The Ising ferromagnet in a field on a three-dimensional net with coordination 4 and 5, from its Lee–Yang zeros

The infinite net has sites A, B, C and D in each cell (r₁,r₂,r₃). The bonds are A–B, A–C, A–C(0,−1,0), A–D, A–D(0,0,−1), B–B(1,0,0), B–C, C–D, C–D(0,1,0) and their translates, where a bare letter means cell 0. Relative to all spins up, each bond of unlike spins has weight u = e^(−2βJ) = 3/5, and each down spin z = e^(−2βh) = 1/3. Bound p = lim (ln Z)/N per site.

Bounds, including that on the zeros' angle, are rounded outwards (lower ones down, upper ones up). Gaps come from the printed numbers.

By Lee and Yang all zeros lie at z = e^(iθ), so p is the mean of g(x) = ½ ln(4/9 + (1/3)x) over x = 2 − 2cos θ in [0, 4], and g's derivatives alternate in sign. The cluster expansion p = Σ bₖzᵏ gives cₖ = ⟨cos kθ⟩ = −k bₖ, and then ⟨x⟩ = 2 − 2c₁, ⟨x²⟩ = 6 − 8c₁ + 2c₂, and so on.

A cell has two sites of coordination 4 and two sites of coordination 5, nine bonds, three triangles and two four-rings. Expanding the density of down spins on Weitz's tree of self-avoiding walks gives, per cell of four sites:
4b₁ = 2u⁴ + 2u⁵, so c₁ = −324/3125
4b₂ = u⁶ + 6u⁷ − 6u⁹ − 3u¹⁰, so c₂ ≈ −0.06801
4b₃ = 4u⁸ + 10u⁹ + 6u¹⁰ − 24u¹¹ − (94/3)u¹² + 8u¹³ + 22u¹⁴ + (20/3)u¹⁵, so c₃ ≈ −0.05984
4b₄ = u⁸ + u⁹ + 11u¹⁰ + 22u¹¹ + (17/2)u¹² − 68u¹³ − 146u¹⁴ − 6u¹⁵ + 215u¹⁶ + 135u¹⁷ − 73u¹⁸ − 84u¹⁹ − (35/2)u²⁰, so c₄ ≈ −0.05599
4b₅ = u⁹ + 4u¹⁰ + 8u¹¹ + 17u¹² + 59u¹³ + 15u¹⁴ − 264u¹⁵ − 512u¹⁶ − 103u¹⁷ + 1072u¹⁸ + 1272u¹⁹ − (2333/5)u²⁰ − 1499u²¹ − 455u²² + 476u²³ + 326u²⁴ + (252/5)u²⁵, so c₅ ≈ −0.04875
4b₆ = 7u¹¹ + 14u¹² + 28u¹³ + 37u¹⁴ + 99u¹⁵ + 38u¹⁶ − 914u¹⁷ − (5993/3)u¹⁸ − 205u¹⁹ + 4954u²⁰ + 7140u²¹ − 1296u²² − 12393u²³ − 7774u²⁴ + 6652u²⁵ + 8882u²⁶ + 862u²⁷ − 2704u²⁸ − 1276u²⁹ − 154u³⁰, so c₆ ≈ −0.04109
The next cₖ are about −0.0353, −0.0305, −0.0259, −0.0218.

For k = 0, 1, …, the moments mₖ = ⟨xᵏ⟩ begin 1, 6898/3125, then about 6.69343, 22.4140, 78.6493, 283.588. The means of (4 − x)xᵏ begin 5602/3125, then about 2.13601, 4.35970, 11.0067, 31.0097. These means, and the rules and series below, use the unrounded cₖ.

A Gauss, Radau or Lobatto rule replaces the spectrum by a few weighted nodes with the same moments up to order K, fixing none, one or both ends of x's range as nodes. The others are the roots of a polynomial that is orthogonal under the weight which vanishes at those ends. The rule integrates a Hermite interpolant of g, whose remainder has one sign, so rules with a node at 0 give lower bounds and the others upper bounds.
K = 1: Lobatto gives 0.4482 g(0) + 0.5518 g(4) ≈ −0.182 + 0.159, so p ≥ −0.023.
   Gauss gives g(2.207), so p ≤ 0.083.
K = 2: Radau gives 0.2721 g(0) + 0.7279 g(3.032) ≈ −0.1103 + 0.1365, so p ≥ 0.026.
   Radau gives 0.6383 g(1.192) + 0.3617 g(4) ≈ −0.0550 + 0.1041, so p ≤ 0.050.
K = 3: Lobatto gives 0.18653 g(0) + 0.53423 g(2.041) + 0.27924 g(4) ≈ −0.0756 + 0.0314 + 0.0803, so p ≥ 0.0361.
   Gauss, from the roots of x² − 4.19508x + 2.56663, gives 0.459444 g(0.743640) + 0.540556 g(3.45144) ≈ −0.084469 + 0.126173, so p ≤ 0.0418.
K = 4: Radau, from the roots of x² − 5.04529x + 5.14474, gives 0.1363 g(0) + 0.41887 g(1.4186) + 0.4448 g(3.627) ≈ −0.0553 − 0.0181 + 0.1118, so p ≥ 0.0384.
   Radau, from the roots of x² − 3.2030x + 1.3845, gives 0.35425 g(0.5151) + 0.42535 g(2.688) + 0.220399 g(4) ≈ −0.08578 + 0.06231 + 0.06340, so p ≤ 0.0400.

Gaps are relative to the last row's midpoint, p ≈ 0.0393, and K = 9 is skipped.
K | p ≥ | p ≤ | gap/p
5 | 0.03907 | 0.03948 | 1.0%
6 | 0.03923 | 0.03936 | 0.33%
7 | 0.039283 | 0.039317 | 0.087%
8 | 0.0392968 | 0.0393065 | 0.025%
10 | 0.03930180 | 0.03930266 | 0.0022%
These rules and 10 exact moments took 7 s. Up to K = 1 the lower rules don't beat the trivial p ≥ 0. The cluster expansion begins with about 0.03456 + 0.003778 + 0.0007388 + 0.0001728 ≈ 0.03925. Over a range of z, until the bounds grow wide, K = 8 gives:
z | p ≥ | p ≤
1/10 | 0.010729 | 0.010730
1/4 | 0.028422 | 0.028424
1/3 | 0.039296 | 0.039307
1/2 | 0.06398 | 0.06432
3/4 | 0.107 | 0.119

The magnetization is M = ⟨(8/9)/(4/9 + (1/3)x)⟩. That function's derivatives have the opposite signs, so the K = 10 rules swap sides and give 0.909385 ≤ M ≤ 0.909404. The lowest node of the upper rule for p, x = 0.1504, proves that zeros come within 0.391 radians of z = 1.